Quantum free energy of a tilted sextic well at T = 1

With ħ and Boltzmann's constant 1, H = p²/2 + V on the whole line, and V = x⁶ − 2x² + (1/4)x. Bound F = −T ln Z, where Z = tr e^(−H/T).

Bounds are rounded outwards (lower ones down, upper ones up), and the gaps between them come from the printed numbers, unless stated otherwise.

Take a Gaussian state centred at −1/16 with variances 5/16 in x and 4/3 in p. By Wick, ⟨x⁶⟩ ≈ 0.4750 and ⟨x²⟩ ≈ 0.316406, so ⟨H⟩ ≈ 0.66667 + 0.47500 − 0.63281 − 0.01563 ≈ 0.49323. The variances' product is (n + ½)² = 5/12, and that Bose occupation n gives the entropy S = (n + 1)ln(n + 1) − n ln n ≈ 0.43606. Any state has ⟨H⟩ − TS ≥ F (Gibbs–Bogoliubov), so F ≤ 0.0572.

Oscillator states |n⟩ of frequency 32/15 about −1/15 have ⟨H⟩ ≈ 0.257492n³ + 0.408211n² + 0.666262n + 0.243203, whose lowest values are 0.243, 1.575, 5.269, 12.868, 25.919. By Peierls's inequality their Boltzmann factors sum to at most Z, so all those with n ≤ 39 together give F ≤ 0.0038.

From below, V = (25/48)x² + (1/4)x − 1331/864 + P with P = (x² + 11/6)(x² − 11/12)² ≥ 0. Dropping P lowers every level, and leaves a harmonic well with floor −1.5705 at −6/25 and ω² = 25/24. The floor plus T ln(2 sinh(ω/2T)), about −1.5705 + 0.0634, gives F ≥ −1.5071.

Golden–Thompson, tr e^(A+B) ≤ tr e^A e^B, puts F above its classical value: Z ≤ √(T/2π) ∫e^(−V/T). The first factor is 0.39894, and interval arithmetic puts the integral at most 4.6165, so F ≥ −0.6107. Keeping ω²x²/2 with the kinetic energy, for ω = 4/3, Mehler's kernel gives Z ≤ √(ω/(2π sinh(ω/T))) ∫exp((κx² − V)/T) with κ = ω²/2 − Tω tanh(ω/2T) ≈ 0.1118. The first factor is 0.34674, and with κ unrounded the integral is at most 4.946, so F ≥ −0.5394.

Jensen's inequality for paths about their centroid (Feynman–Hibbs) smears V with variance 1/(12T) = 1/12 into x⁶ + (5/4)x⁴ − (27/16)x² + (1/4)x − 91/576. The same formula then bounds Z from below, with an integral of at least 2.98096, so F ≤ −0.1733. Binding paths to their centroid with frequency ω = 3 (Feynman–Kleinert) cuts the variance to v = (T/ω²)(u coth u − 1) ≈ 0.07302, where u = ω/2T, and adds T ln(sinh u/u) − ω²v/2 ≈ 0.0217. The potential is then about x⁶ + 1.095x⁴ − 1.760x² + 0.25x − 0.1185. Unrounded, it gives an integral of at least 3.0587, so F ≤ −0.1990.

Another split, picked for its gap in a larger basis, is V = (19/3)x² + (1/4)x − 250/27 + P with P = (x² + 10/3)(x² − 5/3)². Now keep P, and let Π project on the harmonic well's lowest states. The levels of ΠHΠ bound F from above. Replacing P by the smaller PΠ(ΠPΠ)⁻¹ΠP (Bazley–Fox) bounds it from below, and changes only finitely many harmonic levels, so the rest sum exactly. Gaps are relative to the estimated mean energy above V's minimum, Δ ≈ 1.69.
states | F ≥ | F ≤ | gap/Δ | time
2 | −1.434 | 0.433 | 110% | <0.01 s
4 | −0.274 | −0.186 | 5.2% | <0.01 s
6 | −0.262 | −0.218 | 2.6% | <0.01 s
8 | −0.2487 | −0.2435 | 0.31% | <0.01 s
12 | −0.24733 | −0.24683 | 0.030% | <0.01 s
16 | −0.247159 | −0.247095 | 0.0038% | <0.01 s
24 | −0.2471425 | −0.2471417 | 4.7×10⁻⁵% | <0.01 s
With 8 states the first levels lie in [0.027, 0.031], [1.249, 1.258], [3.83, 3.89], [7.03, 7.10], [10.57, 11.52]. With the first split, 12 states would leave an unrounded gap of 7.4% of Δ.

These are the bounds on F over a range of temperatures, with each simple method's parameters chosen anew.
T | harmonic: F ≥ | classical: F ≥ | Mehler: F ≥ | 24 states | Gaussian: F ≤ | Peierls: F ≤ | Hibbs: F ≤ | Kleinert: F ≤
4 | −5.832 | −3.651 | −3.587 | [−3.463, −3.462] | −2.670 | −3.020 | −3.455 | −3.457
2 | −2.668 | −1.322 | −1.254 | [−1.063, −1.062] | −0.576 | −0.740 | −1.039 | −1.046
1 | −1.508 | −0.611 | −0.540 | [−0.248, −0.247] | 0.058 | 0.004 | −0.173 | −0.199
1/2 | −1.116 | −0.523 | −0.447 | [−0.014, −0.013] | 0.194 | 0.191 | 0.165 | 0.092
1/4 | −1.019 | −0.675 | −0.577 | [0.026, 0.027] | 0.206 | 0.206 | 0.475 | 0.183